Temple and Schur bounds for Fe₄ as an open chain of 4

Sites 1, 2, 4 are Fe³⁺ (s = 5/2); site 3 is Fe²⁺ (s = 2). H = Σ J Sᵢ·Sⱼ over 3 bonds (model values, cm⁻¹):
J = 60 on 1–2
J = 10 on 2–3
J = 8 on 3–4
Bound E(S), the lowest energy of total spin S, and find the ground state's spin.

Bounds are rounded outwards (lower ones down, upper ones up), and the squared elements w and the terms of Schur's sum are rounded up. Errors and differences come from the printed numbers.

With S(…) summing spins, H is H₀ = 60 S₁·S₂ + 8 S(1,2,4)·S₃ plus V = −8 S₁·S₃ + 2 S₂·S₃. If S(1,2) and S(1,2,4) have spins a and b, H₀ has Kambe's levels ε = 30 a(a+1) − 4 b(b+1) + 4 S(S+1) − 549. Piece by piece,
  −8 S₁·S₃ ≥ −8×(5/2)×2 = −40
  2 S₂·S₃ ≥ −2×2×(5/2 + 1) = −14
So V ≥ −40 − 14 = −54.

By Weyl, a sector's nth level is at least its nth ε − 54; ρ is this bound for n = 2. Its first Kambe state has ⟨H⟩ = η ≥ E, where each bond of V adds J × projection factors × the dot product of the groups it joins. V's squared elements w to other states follow from 6j symbols, and only nonzero ones are listed. Temple gives E ≥ η − Σw/(ρ − η) if η < ρ. The Schur complement gives E ≥ L if L < ρ and Σ w/(ε − 54 − L) ≤ η − L.

S = 1/2, 10 multiplets: (a, b) = (0, 5/2) at ε = −581, (1, 5/2) at −521, (1, 3/2) at −501, (2, 5/2) at −401, …
  η = −581 + 0 + 0 = −581, and ρ = −575.
  To (1, 5/2) at −521: w = (−8 − 2)²×49/3 < 1634
  To (1, 3/2) at −501: w = (−8 − 2)²×7/6 < 116.7
  Temple: E ≥ −581 − 1750.7/6 ≥ −872.8, worse than Weyl's −635.
  Schur: L = −619.6 works, as 1634/44.6 + 116.7/64.6 ≤ 36.64 + 1.81 = 38.45 ≤ 38.6.

S = 3/2, 17 multiplets: (a, b) = (0, 5/2) at ε = −569, (1, 7/2) at −537, (1, 5/2) at −509, (1, 3/2) at −489, …
  η = −569 + 0 + 0 = −569, and ρ = −591.
  To (1, 7/2) at −537: w = (−8 − 2)²×10/3 < 333.4
  To (1, 5/2) at −509: w = (−8 − 2)²×121/12 < 1009
  To (1, 3/2) at −489: w = (−8 − 2)²×49/12 < 408.4
  Temple fails, as η ≥ ρ.
  Schur: L = −611.8 works, as 333.4/20.8 + 1009/48.8 + 408.4/68.8 ≤ 16.03 + 20.68 + 5.94 = 42.65 ≤ 42.8.

S = 5/2, 21 multiplets: (a, b) = (0, 5/2) at ε = −549, (1, 7/2) at −517, (1, 5/2) at −489, (1, 3/2) at −469, …
  η = −549 + 0 + 0 = −549, and ρ = −571.
  To (1, 7/2) at −517: w = (−8 − 2)²×15/2 = 750
  To (1, 5/2) at −489: w = (−8 − 2)²×3 = 300
  To (1, 3/2) at −469: w = (−8 − 2)²×7 = 700
  Temple fails, as η ≥ ρ.
  Schur: L = −595.3 works, as 750/24.3 + 300/52.3 + 700/72.3 ≤ 30.87 + 5.74 + 9.69 = 46.3 ≤ 46.3.

S = 7/2, 22 multiplets: (a, b) = (0, 5/2) at ε = −521, (1, 7/2) at −489, (1, 5/2) at −461, (1, 3/2) at −441, …
  η = −521 + 0 + 0 = −521, and ρ = −543.
  To (1, 7/2) at −489: w = (−8 − 2)²×125/12 < 1042
  To (1, 5/2) at −461: w = (−8 − 2)²×1/12 < 8.334
  To (1, 3/2) at −441: w = (−8 − 2)²×7 = 700
  Temple fails, as η ≥ ρ.
  Schur: L = −569.7 works, as 1042/26.7 + 8.334/54.7 + 700/74.7 ≤ 39.03 + 0.16 + 9.38 = 48.57 ≤ 48.7.

Diagonalization certifies −602.7388 ≤ E(1/2) ≤ −602.7387. Errors from that upper end, relative to η − E ≈ −581 + 602.7387 = 21.7387, with Schur and Ritz keeping the lowest Kambe states exactly:
  Weyl: ≥ −635 (148%)
  Temple: ≥ −872.8 (1242%)
  1 state: ≥ −619.6 (78%), ≤ −581 (100%)
  2 states: ≥ −604.0 (5.8%), ≤ −600.8 (8.9%)
  3 states: ≥ −603.21 (2.2%), ≤ −601.6 (5.2%)
  5 states: ≥ −602.7407 (<0.01%), ≤ −602.7296 (0.042%)
Second-order perturbation theory, −581 − 1634/60 − 116.7/80 ≈ −609.7, is too low by 32% of η − E.

For other spins Weyl gives E(9/2) ≥ −539 from (0, 5/2), E(11/2) ≥ −463 from (1, 7/2), E(13/2) ≥ −327 from (2, 9/2), and no less for the rest. That leaves S = 1/2 and 3/2 open. With every sector diagonalized, E(1/2) ≤ −602.7387 and any other spin has E ≥ −591.94, so 1/2 is lowest, by at least 10.7987 cm⁻¹.